The transverse-field Ising model on a pair of 6-rings joined through a linking site, at Γ = 1

With Pauli matrices on 13 sites, H = C − Γ Σ Xᵢ and C = Σ J ZᵢZⱼ over 14 bonds:
J = 1 on 1–2, 1–6, 1–13, 2–3, 3–4, 4–5, 5–6, 7–8, 7–12, 7–13, 8–9, 9–10, 10–11, 11–12
Bound the lowest energy E₀.

Bounds are rounded outwards (lower ones down, upper ones up), and the values g(b) are rounded down before they are summed. Errors come from the printed bounds.

C is least, −14, in 2 configurations, such as {1,3,5,7,9,11} down. So −14 − 13×1 = −27 ≤ E₀ ≤ −14. Give each site half of its bonds' energy, of size at most ½Σ|J|. Xᵢ anticommutes with that, so E₀ ≥ −11×√(1² + 1²) − 2×√(1² + 1.5²) ≥ −19.162.

No off-diagonal element is positive, so E₀ ≥ min Hψ/ψ over configurations, for any ψ > 0 (Barta). Take ψ = r^(C/2) with r = 0.651. If flipping site i raises C by 2bᵢ, then Hψ/ψ = Σ g(bᵢ) with g(b) = −b/2 − 0.651ᵇ, which is at least −1.776 at b = 3, −1.424 at 2, −1.151 at 1, −1 at 0, −1.037 at −1, −1.36 at −2, −2.125 at −3. The worst configuration at each value of C:
C | configurations | down spins of the worst | Hψ/ψ
−14 | 2 | {1,3,5,7,9,11} | 2g(3) + 11g(2) ≥ −19.216
−12 | 4 | {2,4,6,7,9,11} | g(3) + 10g(2) + g(1) + g(0) ≥ −18.167
−10 | 62 | {1,3,5,7,9} | 2g(3) + 8g(2) + 2g(0) + g(−2) ≥ −18.304
−8 | 120 | {1,3,5,9,11} | g(3) + 8g(2) + 3g(0) + g(−3) ≥ −18.293
−6 | 570 | {1,3,5,7} | 2g(3) + 6g(2) + 2g(0) + 3g(−2) ≥ −18.176
−4 | 1020 | {1,3,5,9} | g(3) + 6g(2) + 3g(0) + 2g(−2) + g(−3) ≥ −18.165
−2 | 1414 | {1…7,9,11} | g(3) + 6g(2) + g(−1) + 5g(−2) ≥ −18.157
0 | 1808 | {1,3,5} | g(3) + 5g(2) + g(0) + 5g(−2) + g(−3) ≥ −18.821
2 | 1414 | {2,4,6} | 5g(2) + g(1) + 6g(−2) + g(−3) ≥ −18.556
4 | 1020 | {1,3} | g(3) + 2g(2) + 3g(0) + 6g(−2) + g(−3) ≥ −17.909
6 | 570 | {3,5} | 3g(2) + 2g(0) + 6g(−2) + 2g(−3) ≥ −18.682
8 | 120 | {1} | g(3) + 3g(0) + 8g(−2) + g(−3) ≥ −17.781
10 | 62 | {3} | g(2) + 2g(0) + 8g(−2) + 2g(−3) ≥ −18.554
12 | 4 | {1…6} | g(0) + g(−1) + 10g(−2) + g(−3) ≥ −17.762
14 | 2 | {} | 11g(−2) + 2g(−3) ≥ −19.21
So Barta's bound is E₀ ≥ −19.216.

The eigenvector certifies −17.27960 ≤ E₀ ≤ −17.27959. It has mean X ≈ 0.55, and weight ≈ 0.35 on the 2 minima of C. Optimized Barta and Rayleigh bounds, with sizes counted after symmetry, and errors from that upper end relative to the 3.27959 that it gains below −14:
  log ψ ∝ C (1 parameter): −19.213 (59%) and −16.728 (17%)
  a weight per bond (4 parameters): −19.138 (57%) and −16.733 (17%)
  + ZᵢZⱼ at distance 2 (10 parameters): −17.948 (20%) and −17.112 (5.1%)
  + all ZᵢZⱼ (23 parameters): −17.623 (10%) and −17.228 (1.6%)
  + any function of each bᵢ (24 parameters, 0.1 s): −17.567 (8.8%) and −17.236 (1.3%)
Minimizing ⟨H⟩ subject only to ⟨O†O⟩ ≥ 0 needs no enumeration. It gives −17.741 (14%; 74 moments) with O spanned by 1 and single Paulis, −17.741 (14%; 124 moments) with bond ZZ too and −17.369 (2.7%; 597 moments, 0.3 s) with all bond strings.

The two simple lower bounds at other fields, each retuned:
Γ | anticommutation ≥ | r | Barta ≥ | E₀ ≤
0.25 | −14.38 | 0.38 | −14.43 | −14.19
3 | −41.50 | 0.8496 | −41.51 | −40.18
10 | −130.78 | 0.9513 | −130.79 | −130.35